Sums of squares for the gap of a 5-state chain with a matrix-product ground state

On an infinite chain with the states |0⟩, |1⟩, |2⟩, |3⟩, |4⟩, Ω has amplitudes ⋯A(s₁)A(s₂)⋯, where
A(0) = [[2,0,0], [0,−1,0], [0,0,1]]
A(1) = [[0,0,2], [−1,0,0], [0,2,0]]
A(2) = [[2,0,0], [0,1,0], [0,0,−1]]
A(3) = [[0,1,0], [0,0,−1], [1,0,0]]
A(4) = [[0,0,2], [−1,0,0], [0,−2,0]]
In H = Σhᵢ, each h = 2P₁ + 3P₂ + 3P₃ acts on 2 adjacent sites. The P's project on the spans of these vectors:
P₁: |00⟩ − |22⟩; |02⟩ − |20⟩; |00⟩ − |02⟩ + |13⟩ − |20⟩ + |22⟩ + |31⟩ − |34⟩ − |43⟩; |02⟩ − 2|13⟩ + |22⟩ + |31⟩ − |34⟩ − 2|43⟩; |00⟩ − 2|02⟩ − 3|13⟩ − |20⟩ − 3|31⟩ − 5|34⟩ + 3|43⟩
P₂: |01⟩ − |04⟩ + |10⟩ − |40⟩; |01⟩ − |04⟩ − |12⟩ + |42⟩; |01⟩ − |04⟩ + |21⟩ − |24⟩; |12⟩ − 2|33⟩; |01⟩ + |04⟩ + |10⟩ + |12⟩ − |21⟩ − |24⟩; |01⟩ − |10⟩ + |12⟩ + |21⟩ − |40⟩ + |42⟩
P₃: |11⟩ + |30⟩ + |32⟩ − |41⟩; |14⟩ + |30⟩ + |32⟩ − |44⟩; 2|03⟩ + |14⟩; |11⟩ − 2|23⟩; |03⟩ − |23⟩ + 2|30⟩ − 2|32⟩ − |44⟩
Bound the bulk gap Δ.

All bounds are rounded outwards (lower ones down, upper ones up). The percentage width comes from the printed bounds, as does the percentage after “at least”, which is rounded down.

The entries of A(s₁)A(s₂) give the 2-site states that occur in Ω:
(1,1): 4|00⟩ + 4|02⟩ + 2|13⟩ + 4|20⟩ + 4|22⟩ − |31⟩ − |34⟩ + 2|43⟩
(1,2): 2|03⟩ + 4|11⟩ − 4|14⟩ + 2|23⟩ − |30⟩ + |32⟩ + 4|41⟩ − 4|44⟩
(1,3): 4|01⟩ + 4|04⟩ + 2|10⟩ − 2|12⟩ + 4|21⟩ + 4|24⟩ − |33⟩ + 2|40⟩ − 2|42⟩
(2,1): |01⟩ + |04⟩ − 2|10⟩ − 2|12⟩ − |21⟩ − |24⟩ − |33⟩ − 2|40⟩ − 2|42⟩
(2,2): |00⟩ − |02⟩ − |13⟩ − |20⟩ + |22⟩ − 2|31⟩ + 2|34⟩ − |43⟩
(2,3): |03⟩ − 2|11⟩ − 2|14⟩ − |23⟩ − |30⟩ + |32⟩ − 2|41⟩ − 2|44⟩
(3,1): |03⟩ − 2|11⟩ − 2|14⟩ − |23⟩ + 2|30⟩ + 2|32⟩ + 2|41⟩ + 2|44⟩
(3,2): 2|01⟩ − 2|04⟩ − 2|10⟩ + 2|12⟩ − 2|21⟩ + 2|24⟩ + |33⟩ + 2|40⟩ − 2|42⟩
(3,3): |00⟩ − |02⟩ − 2|13⟩ − |20⟩ + |22⟩ + 2|31⟩ + 2|34⟩ + 2|43⟩
They span 9 of 25 dimensions. Products of length 2 span all 3×3 matrices and 3 sites have exactly 9 zero-energy states. So on any longer stretch those differ only by their end indices, and Ω is the infinite chain's only one.

The transfer map E(X) = ΣA(s)XA(s)ᵀ is [[8,1,8], [2,2,1], [1,8,2]] on X₁₁,X₂₂,X₃₃ and [[0,−1,−4], [0,−2,−1], [1,0,0]] on X₁₂,X₂₃,X₃₁ (likewise transposed). From (x − 11)(x² − x + 7)(x³ + 2x² + 4x + 7)² = 0 its top eigenvalue is λ = 11, with left eigenvector L = diag(1, 1, 1) and right R = diag(73, 19, 25). The next in modulus is 2.646e^(±0.44πi), so the correlation length is 0.702.

One site has density matrix [[336,0,248,0,0], [0,249,0,0,97], [248,0,336,0,0], [0,0,0,117,0], [0,97,0,0,249]]/1287. A single mode Σₓe^(ikx)(Oₓ − ⟨O⟩)Ω is orthogonal to Ω, so Δ is at most its energy f/S, where f and S are the Fourier sums over all x of ⟨O₀†HOₓ⟩ and of the connected Cₓ = ⟨O₀†Oₓ⟩. Cₓ and S come from unrounded values. The 9 best distinct bounds from the |s⟩⟨t|, with k the best multiple of π/2 or π/3 for each O:
O | ⟨O⟩ | C₀, C₁, C₂ | f | k | S | Δ ≤
|0⟩⟨2| | 0.193 | 0.224, 0.0485, 0.0133 | 0.712 + 0.0308 cos k | 0 | 0.343 | 2.17
|0⟩⟨3| | 0 | 1/11, 83/14157, −0.00792 | 0.292 + 0.0246 cos k | π/2 | 0.107 | 2.73
|1⟩⟨2| | 0 | 112/429, −10/1089, −0.00446 | 0.7944 − 0.04131 cos k | π/2 | 0.2705 | 2.94
|1⟩⟨3| | 0 | 1/11, −16/1089, 8/155727 | 0.242 − 0.000754 cos k | π | 0.121 | 2.01
|1⟩⟨4| | 97/1287 | 0.188, −0.0407, 0.00275 | 0.561 − 0.133 cos k | π | 0.270 | 2.58
|2⟩⟨0| | 0.193 | 0.224, 0.0485, 0.0133 | 0.71364 + 0.033347 cos k | 0 | 0.34265 | 2.19
|2⟩⟨3| | 0 | 1/11, −0.00939, −0.00668 | 0.2940 − 0.02806 cos k | π/2 | 0.1047 | 2.81
|4⟩⟨1| | 97/1287 | 0.188, −0.0407, 0.00275 | 0.557 − 0.125 cos k | π | 0.270 | 2.53
|4⟩⟨3| | 0 | 1/11, −28/4719, −4/4719 | 0.247 + 0.0225 cos k | π | 0.102 | 2.21
Optimizing a plane wave of one tensor B that replaces the A's on 1, 2, 3 sites (36, 180, 900 parameters, 4 s) gives Δ ≤ 0.523, 0.392, 0.387 at k = π.

Lower bounds. Let εₘ be the least nonzero level of m consecutive terms with open ends. Terms more than 1 apart commute, so their products are ≥ 0, and ‖h‖ ≤ 3. Squaring the block and adding its translates, as Knabe did, then gives Δ ≥ (mεₘ − 3)/(m − 1), which no length below makes positive. More flexibly, a semidefinite program makes Σᵢⱼhᵢhⱼ/(m − |i − j|) − γΣhᵢ/m + Y⊗1 − 1⊗Y ≥ 0 on the block, where Y acts on the excited states of m − 1 terms, within each class of strings that they connect. Over all translates Y cancels and only distant products are missing, so H² ≥ γH and Δ ≥ γ.
m | largest matrix | εₘ ≥ | unknowns in Y | γ | seconds
2 | 42 | 0.2265 | 51 | fails (≈ −0.94) | 0.05
3 | 209 | 0.2740 | 2301 | 0.342 | 5

What mattered at m = 3. Each version of that inequality is limited by a worst block state (uncertified), whose products at distance 0, 1, … add up to about the best γ, in units of its energy. With Y = 0 it has 10, 53, 37% of its energy on successive terms, whereas Y forces equal shares.
version | % of its energy in the leading parts of h | products by distance | γ
Y = 0 | P₂: 42, P₃: 33, P₁: 25 | 2.753, −3.630, 0.136 | none
no products beyond distance 1 | P₃: 54, P₁: 32, P₂: 14 | 2.676, −3.095 | none
full | P₃: 50, P₁: 34, P₂: 16 | 2.658, −2.825, 0.510 | 0.342
The best trial state puts 34, 15, 51% of its energy in P₁, P₂, P₃.

So 0.342 ≤ Δ ≤ 0.387, a width of 12% of the upper bound. The level ε₃ ≤ 0.2741, with 24, 55, 21% of its energy on successive terms, lies at least 19% below Δ: the ends put it inside the bulk gap. A ring of 6 sites has gap 0.388 (uncertified), but these bounds are for the infinite chain.